Replacing the long-range repulsion in a C₁₁H₁₁ radical with one square by a short-range lower bound

The molecule is C₁₁H₁₁, with the SMILES [CH2]C(=C)C1=CC(C(=C)C=C)=C1. Its 11 carbons, numbered in that order, have one π orbital each, and the 11 bonds are 1–2–3, 4–5–6–7–8, 9–10, 2–4, 4–11, 6–11 and 7–9. The Hamiltonian is H = −t Σ hᵢⱼ + U Σ nᵢ↑nᵢ↓ + Σ Vᵢⱼ(nᵢ − 1)(nⱼ − 1), where hᵢⱼ = Σσ (c†ᵢσ cⱼσ + h.c.) hops along a bond. Here t = 2.4 eV and U = 8 eV. The geometry is idealized as flat, with bonds of 1.4 Å, regular rings, radial bonds from the rings and 120° angles in the chains; 1–2–4–5, 5–6–7–9 and 6–7–9–10 are trans. The last sum has each pair of atoms once. At r Å apart, Vᵢⱼ is the screened form U/(2√(1 + 0.6117r²)) rounded to 0.01 eV, which at the shortest distances gives 2.70 eV at 1.40 Å, 2.17 eV at 1.98 Å and 1.87 eV at 2.42 Å.

E₀ is the lowest energy of this finite Pariser–Parr–Pople model with 11 π electrons. How much of the repulsion can a short-range model keep, while staying below it as an operator?

Bounds are rounded outwards (lower ones down, upper ones up), and the uniform repulsion W is rounded down. Errors come from the printed numbers.

Up to one-body terms the repulsion is ½Σᵢⱼ Vᵢⱼnᵢnⱼ, with Vᵢᵢ = U. Some of its rows are:
atom 1: 8.00, 2.70, 1.87, 1.87, 1.28, 1.15, 0.89, 0.76, 0.81, 0.67, 1.53
atom 2: 2.70, 8.00, 2.70, 2.70, 1.77, 1.42, 1.03, 0.89, 0.89, 0.72, 1.77
atom 3: 1.87, 2.70, 8.00, 1.87, 1.53, 1.15, 0.89, 0.81, 0.76, 0.63, 1.28
atom 4: 1.87, 2.70, 1.87, 8.00, 2.70, 2.17, 1.42, 1.15, 1.15, 0.89, 2.70
atom 5: 1.28, 1.77, 1.53, 2.70, 8.00, 2.70, 1.77, 1.53, 1.28, 0.99, 2.17
atom 6: 1.15, 1.42, 1.15, 2.17, 2.70, 8.00, 2.70, 1.87, 1.87, 1.31, 2.70

Put xᵢ = nᵢ − 1, so that Σxᵢ = 0; all eigenvalues below are on such neutral vectors. If V − W is positive semidefinite on them, dropping ½x·(V − W)x can only lower the energy. This is Onsager's argument, and it leaves the repulsion W and a one-body potential. The simpler model's ground state, tried in the full H, also gives an upper bound. A uniform on-site W can be as large as V's least eigenvalue, 4.582 eV, whose charge pattern is (0.11, −0.32, 0.11, 0.45, −0.34, 0.47, −0.38, 0.14, 0.19, −0.07, −0.35). With W = 4.58 eV, the dropped term's mean in H's numerical ground state is spread over V's eigenvectors as follows.

eigenvalue v | ⟨x²⟩ along it | ½(v − 4.58)⟨x²⟩
4.582 | 0.4865 | 0.0005
4.727 | 0.4950 | 0.036
4.995 | 0.4500 | 0.093
5.357 | 0.3941 | 0.153
5.598 | 0.2750 | 0.140
5.808 | 0.3185 | 0.196
6.243 | 0.2134 | 0.177
6.751 | 0.1436 | 0.156
8.368 | 0.0808 | 0.153
11.465 | 0.0369 | 0.127

A small semidefinite program then chooses, for each of three ranges, a W that is positive semidefinite on neutral vectors and makes that mean nearly least, and V − W ⪰ 0 is checked exactly after rounding. The table has each entry where some W isn't 0.

atom or pair | V | W on-site | W up to one bond | W up to two bonds
1 | 8.00 | 6.07 | 5.91 | 7.22
2 | 8.00 | 4.08 | 5.50 | 6.76
3 | 8.00 | 6.07 | 5.92 | 7.33
4 | 8.00 | 4.73 | 5.41 | 6.25
5 | 8.00 | 4.35 | 5.42 | 5.15
6 | 8.00 | 4.86 | 5.12 | 6.05
7 | 8.00 | 3.86 | 5.36 | 6.16
8 | 8.00 | 5.87 | 5.85 | 6.31
9 | 8.00 | 4.98 | 5.94 | 5.90
10 | 8.00 | 5.01 | 6.35 | 5.88
11 | 8.00 | 4.24 | 5.28 | 5.08
1–2 | 2.70 | 0 | 0.52 | 1.79
2–3 | 2.70 | 0 | 0.51 | 1.84
2–4 | 2.70 | 0 | 0.48 | 1.31
4–5 | 2.70 | 0 | 0.35 | 0.56
4–11 | 2.70 | 0 | 0.31 | 0.53
5–6 | 2.70 | 0 | 0.32 | 0.52
6–7 | 2.70 | 0 | 0.37 | 0.98
6–11 | 2.70 | 0 | 0.23 | 0.49
7–8 | 2.70 | 0 | 0.39 | 1.03
7–9 | 2.70 | 0 | 0.46 | 0.93
9–10 | 2.70 | 0 | 0.99 | 0.68
1–3 | 1.87 | 0 | 0 | 1.38
1–4 | 1.87 | 0 | 0 | 0.80
2–5 | 1.77 | 0 | 0 | 0.03
3–4 | 1.87 | 0 | 0 | 0.83
4–6 | 2.17 | 0 | 0 | 0.38
5–7 | 1.77 | 0 | 0 | 0.01
5–11 | 2.17 | 0 | 0 | −0.26
6–8 | 1.87 | 0 | 0 | 0.41
6–9 | 1.87 | 0 | 0 | 0.32
7–10 | 1.87 | 0 | 0 | 0.21
7–11 | 1.77 | 0 | 0 | 0.06
8–9 | 1.87 | 0 | 0 | 0.24

Each interacting model's energy is certified by Barta's inequality in Lieb's cone of spin-reflection-positive states, in about 1.5 s. The best determinant found gives −17.541 eV, which is 1.522 eV above the last row's upper bound. Errors are measured from that bound, as shares of this correlation energy.

W | largest eigenvalue of V − W | dropped term's mean in H's state | Σ⟨nᵢ↑nᵢ↓⟩ in the simpler model | E₀ ≥ | E₀ ≤ | lower bound's error
none (Hartree) | 11.47 | 7.859 | degenerate | −29.498 | – | 686%
uniform on-site | 6.89 | 1.232 | 1.60 | −20.391 | −18.957 | 87%
on-site | 6.55 | 0.906 | 1.55 | −20.042 | −18.981 | 64%
up to one bond | 4.80 | 0.369 | 1.49 | −19.451 | −19.044 | 25%
up to two bonds | 3.13 | 0.238 | 1.47 | −19.308 | −19.057 | 16%
all of V | 0.00 | 0.000 | 1.45 | −19.064 | −19.063 | –

Cutting V off in the fluctuations x, while keeping the one-body potential, isn't safe. Taking U alone or U and the bonds' Vᵢⱼ as W leaves least eigenvalues of −3.42 and −3.85 eV in V − W, and gives energies of about −15.787 and −18.830 eV, both above E₀.